The spectral gap from a supersymmetric partner

(a) On the line let W = 3x|x| + x/2 and H₋ = −d²/dx² + W² − W′. Its gap Δ is the slowest relaxation rate of the diffusion dX = −2W(X)dt + √2·dB. Bound Δ.
(b) As in (a), with W = 3x|x| + x.
(c) As in (a), with W = 3x|x| + 3x/2.

Bounds are rounded outwards (lower ones down, upper ones up). Percentages come from the rounded numbers as printed.

(a) With Q = d/dx + W, H₋ = Q†Q annihilates the normalizable exp(−∫W). QQ† has the same spectrum without that zero, so Δ is the lowest level of H = QQ† = −d²/dx² + V, with V = W² + W′. V and its ground state are even, so only x > 0 is written. For x > 0, V = 9x⁴ + 3x³ + x²/4 + 6x + 1/2.

As H = H₋ + 2W′ and
  2W′ − 1 = 12x ≥ 0
the Bakry–Émery bound is Δ ≥ 1.

For real w(x), integrating ‖ψ′ + wψ‖² by parts gives H = A†A + U, with A = d/dx + w and U = V + w′ − w² (w(0) = 0 leaves no boundary term). As A†A ≥ 0, Δ ≥ inf U, and a number lies under U if the difference can be written with no negative term.

With w = ax, U = 9x⁴ + 3x³ + (1/4 − a²)x² + 6x + a + 1/2, and inf U is largest near a = 3.90. For w = 39x/10,
  w′ = 39/10 and w² = 1521x²/100
  U = 9x⁴ + 3x³ − 374x²/25 + 6x + 22/5
  U − 22/5 = 9x⁴ + 3x³ − 374x²/25 + 6x = 9x²(x − 2/3)² + 15x(x − 79/125)² + 27x/3125 ≥ 0
so Δ ≥ 22/5 = 4.4.

No orthogonality is needed for an upper bound on the partner. The state ψ = e^(−a²x²/2) has ⟨xⁿ⁺²⟩/⟨xⁿ⟩ = (n + 1)/(2a²) and ⟨x⟩ = 1/(√π·a), and kinetic energy a²/2. So ⟨H⟩ = a²/2 + 27/(4a⁴) + 3/(√π·a³) + 1/(8a²) + 6/(√π·a) + 1/2, which has a minimum near a = 2.01, and a = 2 gives Δ ≤ 2 + 27/64 + 3/(8√π) + 1/32 + 3/√π + 1/2 < 4.8573.

So 4.4000 ≤ Δ ≤ 4.8573, a gap of 9.4% of Δ itself. Numerically (uncertified) Δ ≈ 4.85111. On the same scale the lower bounds 1.0000 and 4.4000 miss it by 79% and 9.3%, and the upper by 0.13%.

(b) For x > 0, V = 9x⁴ + 6x³ + x² + 6x + 1.

As H = H₋ + 2W′ and
  2W′ − 2 = 12x ≥ 0
the Bakry–Émery bound is Δ ≥ 2.

With w = ax, U = 9x⁴ + 6x³ + (1 − a²)x² + 6x + a + 1, and inf U is largest near a = 4.22. For w = 21x/5,
  w′ = 21/5 and w² = 441x²/25
  U = 9x⁴ + 6x³ − 416x²/25 + 6x + 26/5
  U − 31/6 = 9x⁴ + 6x³ − 416x²/25 + 6x + 1/30 = (x − 3/5)²(9x² + 84x/5 + 5/54) + 253x²/1350 + 71x/1125 ≥ 0
so Δ ≥ 31/6 > 5.166.

The state ψ = e^(−a²x²/2) has ⟨xⁿ⁺²⟩/⟨xⁿ⟩ = (n + 1)/(2a²) and ⟨x⟩ = 1/(√π·a), and kinetic energy a²/2. So ⟨H⟩ = a²/2 + 27/(4a⁴) + 6/(√π·a³) + 1/(2a²) + 6/(√π·a) + 1, which has a minimum near a = 2.09, and a = 13/6 gives Δ ≤ 169/72 + 8748/28561 + 1296/(2197√π) + 18/169 + 36/(13√π) + 1 < 5.656.

So 5.166 ≤ Δ ≤ 5.656, a gap of 8.7% of Δ itself. Numerically (uncertified) Δ ≈ 5.6370. On the same scale the lower bounds 2.000 and 5.166 miss it by 65% and 8.4%, and the upper by 0.34%.

(c) For x > 0, V = 9x⁴ + 9x³ + 9x²/4 + 6x + 3/2.

As H = H₋ + 2W′ and
  2W′ − 3 = 12x ≥ 0
the Bakry–Émery bound is Δ ≥ 3.

With w = ax, U = 9x⁴ + 9x³ + (9/4 − a²)x² + 6x + a + 3/2, and inf U is largest near a = 4.56. For w = 68x/15,
  w′ = 68/15 and w² = 4624x²/225
  U = 9x⁴ + 9x³ − 16471x²/900 + 6x + 181/30
  U − 181/30 = 9x⁴ + 9x³ − 16471x²/900 + 6x = 9x²(x − 1/2)² + 18x(x − 1156/2025)² + 61078x/455625 ≥ 0
so Δ ≥ 181/30 > 6.033.

The state ψ = e^(−a²x²/2) has ⟨xⁿ⁺²⟩/⟨xⁿ⟩ = (n + 1)/(2a²) and ⟨x⟩ = 1/(√π·a), and kinetic energy a²/2. So ⟨H⟩ = a²/2 + 27/(4a⁴) + 9/(√π·a³) + 9/(8a²) + 6/(√π·a) + 3/2, which has a minimum near a = 2.17, and a = 13/6 gives Δ ≤ 169/72 + 8748/28561 + 1944/(2197√π) + 81/338 + 36/(13√π) + 3/2 < 6.455.

So 6.033 ≤ Δ ≤ 6.455, a gap of 6.5% of Δ itself. Numerically (uncertified) Δ ≈ 6.4492. On the same scale the lower bounds 3.000 and 6.033 miss it by 53% and 6.5%, and the upper by 0.090%.